Order of two Bloch levels at Z in a tetragonal lattice with space group P4̄2₁m

A particle in the infinite continuum has H = −∇² + V, with

V = 0.2 C₁ + 0.2 C₂ + 0.1 C₃ + 0.2 C₄
C₁ = cos z
C₂ = cos 2z
C₃ = cos x sin z − cos y sin z
C₄ = sin x sin y sin z

The coordinates are the phases bᵢ·r of the cell's reciprocal basis, so ∇² = ∂x² + ∂y² + 0.25∂z², with energies in units of ħ²b₁²/2m. Reciprocal vectors G = (h, j, l) have integer entries, and |G|² = h² + j² + 0.25l².

At Bloch vector k = (0, 0, 1/2), sector A is even under (x, y, z) → (−y + π, −x + π, z), and odd under (−x + π, y + π, −z). Sector B is even under (−y + π, −x + π, z) and (−y, x, −z). Bound their lowest levels, E_A and E_B, and Δ = E_B − E_A.

Bounds are rounded outwards (lower ones down, upper ones up). Percentages, and bounds on Δ for this V, come from the printed numbers.

Term by term V ≥ −(0.2×1 + 0.2×1 + 0.1×2 + 0.2×1) = −0.8, and subdividing the cell proves V ≥ v = −0.47.

Sector A has symmetrized waves of kinetic energy 0.0625, 0.5625, 1.0625, …, of which eleven are needed.

function | kinetic energy t | mean square
f₁ = sin(z/2) | 0.0625 | 1/2
f₂ = sin(3z/2) | 0.5625 | 1/2
f₃ = cos x cos(z/2) − cos y cos(z/2) | 1.0625 | 1/2
f₄ = cos x cos(3z/2) − cos y cos(3z/2) | 1.5625 | 1/2
f₅ = sin(5z/2) | 1.5625 | 1/2
f₆ = sin x sin y cos(z/2) | 2.0625 | 1/8
f₇ = sin x sin y cos(3z/2) | 2.5625 | 1/8
f₈ = sin(7z/2) | 3.0625 | 1/2
f₉ = cos x cos(7z/2) − cos y cos(7z/2) | 4.0625 | 1/2
f₁₀ = sin x sin y cos(7z/2) | 5.0625 | 1/8
f₁₁ = sin(9z/2) | 5.0625 | 1/2

C₁f₁ = −(1/2) f₁ + (1/2) f₂
C₂f₁ = −(1/2) f₂ + (1/2) f₅
C₃f₁ = (1/2) f₃ − (1/2) f₄
C₄f₁ = (1/2) f₆ − (1/2) f₇
Vf₁ = −0.1 f₁ + 0.05 f₃ − 0.05 f₄ + 0.1 f₅ + 0.1 f₆ − 0.1 f₇
C₁f₅ = (1/2) f₂ + (1/2) f₈
C₂f₅ = (1/2) f₁ + (1/2) f₁₁
C₃f₅ = (1/2) f₄ − (1/2) f₉
C₄f₅ = (1/2) f₇ − (1/2) f₁₀
Vf₅ = 0.1 f₁ + 0.1 f₂ + 0.05 f₄ + 0.1 f₇ + 0.1 f₈ − 0.05 f₉ − 0.1 f₁₀ + 0.1 f₁₁

So f₁ has energy θ = 0.0625 − 0.1 = −0.0375, and squared couplings (after normalization) w₃ = 0.05² = 0.0025, w₄ = 0.05² = 0.0025, w₅ = 0.1² = 0.01, w₆ = 0.1²/4 = 0.0025 and w₇ = 0.1²/4 = 0.0025. Orthogonal to f₁ and f₅, H ≥ t + v ≥ 0.5625 − 0.47 = 0.0925. So E = −0.0532 is a lower bound if the Schur complement of H − E on f₁ and f₅ is nonnegative. Each other function lowers that by at most the product of its couplings over t + v − E, which leaves 1/2 × [[a, b], [b, c]], with
a = 0.0157 − 0.0025/0.6457 − 0.0025/1.1457 − 0.0025/1.6457 − 0.0025/2.1457 ≥ 0.00696
c = 1.6157 − 0.01/0.1457 − 0.0025/1.1457 − 0.0025/2.1457 − 0.01/2.6457 − 0.0025/3.6457 − 0.0125/4.6457 ≥ 1.53656
|b| = |0.1 + 0.0025/1.1457 + 0.0025/2.1457| ≤ 0.10335
As a > 0 and ac ≥ b², E_A ≥ −0.0532. From above, f₁ + u f₅ has energy (−0.0375 + 0.2 u + 1.5625 u²)/(1 + u²), and u = −0.062 gives E_A ≤ −0.0437.

Sector B starts at t = 0.0625, 0.5625, 1.0625, …, of which ten are needed.

function | t | mean square
g₁ = cos(z/2) | 0.0625 | 1/2
g₂ = cos(3z/2) | 0.5625 | 1/2
g₃ = cos x sin(z/2) − cos y sin(z/2) | 1.0625 | 1/2
g₄ = cos x sin(3z/2) − cos y sin(3z/2) | 1.5625 | 1/2
g₅ = cos(5z/2) | 1.5625 | 1/2
g₆ = sin x sin y sin(z/2) | 2.0625 | 1/8
g₇ = sin x sin y sin(3z/2) | 2.5625 | 1/8
g₈ = cos x sin(5z/2) − cos y sin(5z/2) | 2.5625 | 1/2
g₉ = cos(7z/2) | 3.0625 | 1/2
g₁₀ = sin x sin y sin(5z/2) | 3.5625 | 1/8

C₁g₁ = (1/2) g₁ + (1/2) g₂
C₂g₁ = (1/2) g₂ + (1/2) g₅
C₃g₁ = (1/2) g₃ + (1/2) g₄
C₄g₁ = (1/2) g₆ + (1/2) g₇
Vg₁ = 0.1 g₁ + 0.2 g₂ + 0.05 g₃ + 0.05 g₄ + 0.1 g₅ + 0.1 g₆ + 0.1 g₇
C₁g₂ = (1/2) g₁ + (1/2) g₅
C₂g₂ = (1/2) g₁ + (1/2) g₉
C₃g₂ = −(1/2) g₃ + (1/2) g₈
C₄g₂ = −(1/2) g₆ + (1/2) g₁₀
Vg₂ = 0.2 g₁ − 0.05 g₃ + 0.1 g₅ − 0.1 g₆ + 0.05 g₈ + 0.1 g₉ + 0.1 g₁₀

Here θ = 0.0625 + 0.1 = 0.1625, and w₂ = 0.2² = 0.04, w₃ = 0.05² = 0.0025, w₄ = 0.05² = 0.0025, w₅ = 0.1² = 0.01, w₆ = 0.1²/4 = 0.0025 and w₇ = 0.1²/4 = 0.0025. Keeping g₁ and g₂, with E = 0.061 below 1.0625 − 0.47:
a = 0.1015 − 0.0025/0.5315 − 0.0125/1.0315 − 0.0025/1.5315 − 0.0025/2.0315 ≥ 0.0818
c = 0.5015 − 0.0025/0.5315 − 0.01/1.0315 − 0.0025/1.5315 − 0.0025/2.0315 − 0.01/2.5315 − 0.0025/3.0315 ≥ 0.4794
|b| = |0.2 + 0.0025/0.5315 − 0.01/1.0315 + 0.0025/1.5315| ≤ 0.1967
As a > 0 and ac ≥ b², E_B ≥ 0.061. From above, g₁ + u g₂ has energy (0.1625 + 0.4 u + 0.5625 u²)/(1 + u²), and u = −0.41 gives E_B ≤ 0.080.

So far 0.1047 ≤ Δ ≤ 0.1332, which already puts A lower. Now let P project on a sector's n functions of least kinetic energy, listed above or not. Ritz's upper bound ignores the rest. Schur's lower bound keeps the couplings to them, but lowers V to −0.47 among them. Aronszajn's lowers W = V + 0.47 ≥ 0 to WP(PWP)⁻¹PW, and also bounds the second level, which Temple's inequality needs.

sector | n | Ritz (upper) | Schur | Aronszajn | Temple | (upper − best lower)/splitting | time
A | 1 | −0.037 | −0.055 | −0.055 | −0.192 | 15% | 8 ms
A | 3 | −0.039 | −0.055 | −0.054 | −0.072 | 13% | 8 ms
A | 7 | −0.0494 | −0.0511 | −0.0510 | −0.0554 | 1.4% | 8 ms
A | 16 | −0.050755 | −0.050779 | −0.050778 | −0.050938 | 0.020% | 10 ms
A | 38 | −0.05077638 | −0.05077644 | −0.05077644 | −0.05077714 | 5.1×10⁻⁵% | 14 ms
B | 1 | 0.17 | −0.09 | −0.05 | −0.19 | 187% | 6 ms
B | 3 | 0.0749 | 0.0650 | 0.0652 | 0.0483 | 8.2% | 8 ms
B | 7 | 0.0691 | 0.0666 | 0.0667 | 0.0591 | 2.0% | 7 ms
B | 16 | 0.067037 | 0.067018 | 0.067019 | 0.066880 | 0.015% | 10 ms
B | 38 | 0.06702001 | 0.06701996 | 0.06701996 | 0.06701938 | 4.2×10⁻⁵% | 14 ms

Hence 0.11779634 ≤ Δ ≤ 0.11779645, and A is lower. Among all the levels at this k (uncertified), E_A is band 1 and E_B is band 2.

First-order perturbation theory gives Δ = 0.2. Second order gives −0.0375 − 0.0025/1 − 0.0125/1.5 − 0.0025/2 − 0.0025/2.5 ≈ −0.050583 for A, which is provably too high, by about 0.16% of |Δ|. For B it gives 0.1625 − 0.04/0.5 − 0.0025/1 − 0.0125/1.5 − 0.0025/2 − 0.0025/2.5 ≈ 0.069417, which is provably too high, by about 2.0% of |Δ|.

With λV in place of V, the two unrounded second-order sums predict Δ ≈ 0.2 λ − 0.08 λ².

λ | predicted | certified Δ
−1 | −0.280 | [−0.261, −0.260]
0.25 | 0.0450 | [0.0448, 0.0449]
0.5 | 0.0800 | [0.0788, 0.0789]
1 | 0.120 | [0.117, 0.118]
2 | 0.0800 | [0.126, 0.127]
4 | −0.480 | [0.0769, 0.0770]